Barta and Temple with polynomials for a Coulomb-plus-linear potential in a ball

(a) A particle in the unit ball, with ψ = 0 on the boundary, has H = −∇² + V with V = 1/r + 12r (ħ²/2m = 1). E₀ is its lowest energy with angular momentum ℓ = 1. Enclose E₀.
(b) As in (a), with V = 4/r + 12r.

Bounds are rounded outwards (lower ones down, upper ones up), the second level without V is rounded down, and energy variances are rounded up. Gaps and percentages come from the rounded numbers as printed.

(a) Writing ψ = rYf(r), with Y a spherical harmonic, makes f a radial function in 5 dimensions, with ∇²f = f″ + 4f′/r and weight r⁴.

If f > 0 inside, Barta's inequality gives E₀ ≥ inf U, where U = Hf/f.

For f = (1 − r)(1 − 2r/3) = 1 − 5r/3 + 2r²/3, Hf = 23/(3r) − 25/3 + 38r/3 − 20r² + 8r³, and
  r(3 − 2r)(U − 219/8) = 23 − 673r/8 + 363r²/4 − 24r³ = (r − 5/8)²(92/3 − 24r) + (361/12)(r − 23/38)² ≥ 0
so E₀ ≥ 219/8 = 27.375.

Without V the second level of this sector is j² > 59, with j the second zero of the Bessel function of order 3/2. As
  r(V − 34/5) = 1 − 34r/5 + 12r² = 12(r − 17/60)² + 11/300 ≥ 0
H's second level is E₁ ≥ 59 + 34/5 > 65 = ρ. If E₁ ≥ ρ, then (H − E₀)(H − ρ) ≥ 0, so a state of mean energy η < ρ and variance σ² gives Temple's bounds η − σ²/(ρ − η) ≤ E₀ ≤ η.

For f = 1 − r − r²/2 + r³/2, (H − 29)f = 5/r − 25 + 63r/2 + 3r² − 41r³/2 + 6r⁴. Averaging over the normalized measure, ⟨rⁿ⟩ = 5/(n + 5). Then
  ‖f‖² = ⟨1 − 2r + 2r³ − 3r⁴/4 − r⁵/2 + r⁶/4⟩ = 1 − 5/3 + 5/4 − 5/12 − 1/4 + 5/44 = 1/33
  (f, (H − 29)f) = ⟨5/r − 30 + 54r − 27r²/2 − 207r³/4 + 163r⁴/4 + 23r⁵/4 − 53r⁶/4 + 3r⁷⟩ = 25/4 − 30 + 45 − 135/14 − 1035/32 + 815/36 + 23/8 − 265/44 + 5/4 = 101/22176
  ‖(H − 29)f‖² = ⟨25/r² − 250/r + 940 − 1545r + 2549r²/4 + 1274r³ − 3165r⁴/2 + 255r⁵ + 1825r⁶/4 − 246r⁷ + 36r⁸⟩ = 125/3 − 625/2 + 940 − 2575/2 + 12745/28 + 3185/4 − 5275/6 + 255/2 + 9125/44 − 205/2 + 180/13 = 645/4004
so η = 29 + (101/22176)/(1/33) = 19589/672 and σ² = (645/4004)/(1/33) − (101/672)² < 5.3. Thus E₀ ≥ 19589/672 − 5.3/(65 − 19589/672) > 29.002.

So 29.002 ≤ E₀ ≤ 29.151, a gap of 0.74% of the kinetic energy (20.2). Numerically (uncertified) E₀ ≈ 29.1004. On the same scale the lower bounds 27.375 and 29.002 miss it by 8.5% and 0.49%, and the upper by 0.25%.

(b) For f = (1 − r)(1 − r/2) = 1 − 3r/2 + r²/2, Hf = 10/r − 11 + 14r − 18r² + 6r³, and
  r(2 − r)(1 − r)(U − 158/5) = 20 − 426r/5 + 614r²/5 − 338r³/5 + 12r⁴ = (r − 3/5)²[(1 − r)(206/5 − 12r) + 286/25] + 2(r − 18/25)² + 8/625 ≥ 0
so E₀ ≥ 158/5 = 31.6.

For f = (1 − r)(1 − r²/2) = 1 − r − r²/2 + r³/2, Hf = 8/r + 1 + r − 10r² − 6r³ + 6r⁴, and
  r(2 − r²)(U − 164/5) = 16 − 238r/5 + 20r² + 164r³/5 − 12r⁴ = r(r − 1/2)²(104/5 − 12r) + (219/5)(r − 44/73)² + 32/365 ≥ 0
so E₀ ≥ 164/5 = 32.8.

As
  r(V − 69/5) = 4 − 69r/5 + 12r² = 12(r − 23/40)² + 13/400 ≥ 0
H's second level is E₁ ≥ 59 + 69/5 > 72 = ρ.

For f = 1 − 7r/4 + 3r²/4, (H − 36)f = 11/r − 101/2 + 78r − 48r² + 9r³. Averaging over the normalized measure, ⟨rⁿ⟩ = 5/(n + 5). Then
  ‖f‖² = ⟨1 − 7r/2 + 73r²/16 − 21r³/8 + 9r⁴/16⟩ = 1 − 35/12 + 365/112 − 105/64 + 5/16 = 19/1344
  (f, (H − 36)f) = ⟨11/r − 279/4 + 1397r/8 − 1779r²/8 + 303r³/2 − 207r⁴/4 + 27r⁵/4⟩ = 55/4 − 279/4 + 6985/48 − 8895/56 + 1515/16 − 115/4 + 27/8 = −1/168
  ‖(H − 36)f‖² = ⟨121/r² − 1111/r + 17065/4 − 8934r + 11130r² − 8397r³ + 3708r⁴ − 864r⁵ + 81r⁶⟩ = 605/3 − 5555/4 + 17065/4 − 7445 + 7950 − 41985/8 + 2060 − 432 + 405/11 = 227/264
so η = 36 + (−1/168)/(19/1344) = 676/19 and σ² = (227/264)/(19/1344) − (8/19)² < 60.7. Thus E₀ ≥ 676/19 − 60.7/(72 − 676/19) > 33.91.

So 33.91 ≤ E₀ ≤ 35.58, a gap of 8.3% of the kinetic energy (20.2). Numerically (uncertified) E₀ ≈ 34.674. On the same scale the lower bounds 31.60, 32.80 and 33.91 miss it by 15%, 9.3% and 3.8%, and the upper by 4.5%.